A particle in a wavy disc with the harmonics 3 and 5

A hard wall follows (1.5ρ cos t, ρ sin t), with ρ = 1 + 0.05 cos 3t − 0.1 cos 5t. Bound the lowest eigenvalue λ of the continuum −∇² inside.

Bounds, including those on the sums u and v, are rounded outwards (lower ones down, upper ones up). Percentages come from the printed bounds.

The area is 1.509375π, so Faber–Krahn gives λ ≥ 3.831. In polar coordinates, these two sums solve −∇²ψ = k²ψ exactly, for k = 2.02 and 2.16:

u = J₀(2.02r) − 0.12 J₁(2.02r) cos θ + 0.57 J₂(2.02r) cos 2θ + 0.75 J₃(2.02r) cos 3θ − 0.01 J₄(2.02r) cos 4θ − 5.6 J₅(2.02r) cos 5θ
v = J₀(2.16r) − 0.15 J₁(2.16r) cos θ + 0.54 J₂(2.16r) cos 2θ + 0.65 J₃(2.16r) cos 3θ + 0.23 J₄(2.16r) cos 4θ − 3.8 J₅(2.16r) cos 5θ

Along the part of the wall that symmetry doesn't repeat, with each term rounded to three decimals and left out if that gives zero:

t | r, θ | u on the wall | v on the wall
0° | 1.425, 0.0° | −0.216 − 0.046 + 0.275 + 0.215 − 0.001 − 0.202 = 0.025 | −0.285 − 0.046 + 0.263 + 0.210 + 0.033 − 0.182 = −0.007
15° | 1.486, 10.1° | −0.260 − 0.040 + 0.260 + 0.200 − 0.001 − 0.153 = 0.006 | −0.323 − 0.038 + 0.245 + 0.193 + 0.028 − 0.137 = −0.032
30° | 1.512, 21.1° | −0.278 − 0.036 + 0.206 + 0.108 + 0.068 = 0.068 | −0.337 − 0.033 + 0.192 + 0.104 + 0.004 + 0.061 = −0.009
45° | 1.320, 33.7° | −0.127 − 0.045 + 0.102 − 0.036 + 0.001 + 0.142 = 0.037 | −0.205 − 0.049 + 0.100 − 0.035 − 0.018 + 0.129 = −0.078
60° | 1.031, 49.1° | 0.176 − 0.045 − 0.030 − 0.090 + 0.020 = 0.031 | 0.095 − 0.054 − 0.031 − 0.091 − 0.011 + 0.018 = −0.074
75° | 0.904, 68.1° | 0.325 − 0.026 − 0.128 − 0.070 − 0.024 = 0.077 | 0.252 − 0.032 − 0.133 − 0.072 − 0.023 = −0.008
90° | 1.000, 90.0° | 0.212 − 0.204 = 0.008 | 0.133 − 0.209 + 0.010 = −0.066
105° | 1.178, 111.9° | 0.013 + 0.023 − 0.176 + 0.133 + 0.083 = 0.076 | −0.071 + 0.027 − 0.176 + 0.133 + 0.001 + 0.076 = −0.010
120° | 1.260, 130.9° | −0.071 + 0.038 − 0.037 + 0.142 + 0.001 − 0.049 = 0.024 | −0.152 + 0.043 − 0.036 + 0.141 − 0.022 − 0.045 = −0.071
135° | 1.230, 146.3° | −0.040 + 0.050 + 0.097 + 0.031 + 0.001 − 0.104 = 0.035 | −0.123 + 0.057 + 0.097 + 0.031 − 0.015 − 0.095 = −0.048
150° | 1.271, 158.9° | −0.082 + 0.054 + 0.192 − 0.078 − 0.032 = 0.054 | −0.163 + 0.060 + 0.190 − 0.077 + 0.002 − 0.029 = −0.017
165° | 1.458, 169.9° | −0.241 + 0.042 + 0.259 − 0.194 − 0.001 + 0.141 = 0.006 | −0.306 + 0.042 + 0.246 − 0.188 + 0.027 + 0.127 = −0.052
180° | 1.575, 180.0° | −0.315 + 0.032 + 0.276 − 0.255 − 0.002 + 0.308 = 0.044 | −0.365 + 0.027 + 0.254 − 0.243 + 0.044 + 0.273 = −0.010

A fine grid with a bound on the second derivative proves u ≥ 0.0053 and v ≤ −0.0064 on the whole wall. As v(0) = 1, a nodal domain of v lies inside, so λ ≤ 2.16² = 4.6656. If u were negative somewhere inside, that nodal domain would have the level 2.02², and so by Faber–Krahn an area of at least 1.417π. For r ≤ 0.35, |Jₘ(x)| ≤ (x/2)ᵐ/m! gives u ≥ J₀(0.707) − 0.084 > 0. The remaining area 1.386875π is too small. So u is positive, and by Barta λ ≥ 2.02² = 4.0804. Linear programs for the coefficients, which must leave a margin for the gaps in the grid, give:

highest order | lower | upper | gap/upper | time
0 | 2.33 | 7.09 | 67% | 0.1 s
1 | 2.41 | 5.86 | 59% | 0.3 s
2 | 3.29 | 5.40 | 39% | 0.3 s
4 | 3.57 | 5.04 | 29% | 0.4 s
7 | 4.12 | 4.60 | 10% | 0.7 s
11 | 4.26 | 4.46 | 4.5% | 1.4 s
17 | 4.313 | 4.404 | 2.1% | 2.1 s

The best lower bound, 4.313, beats Faber–Krahn by 13%.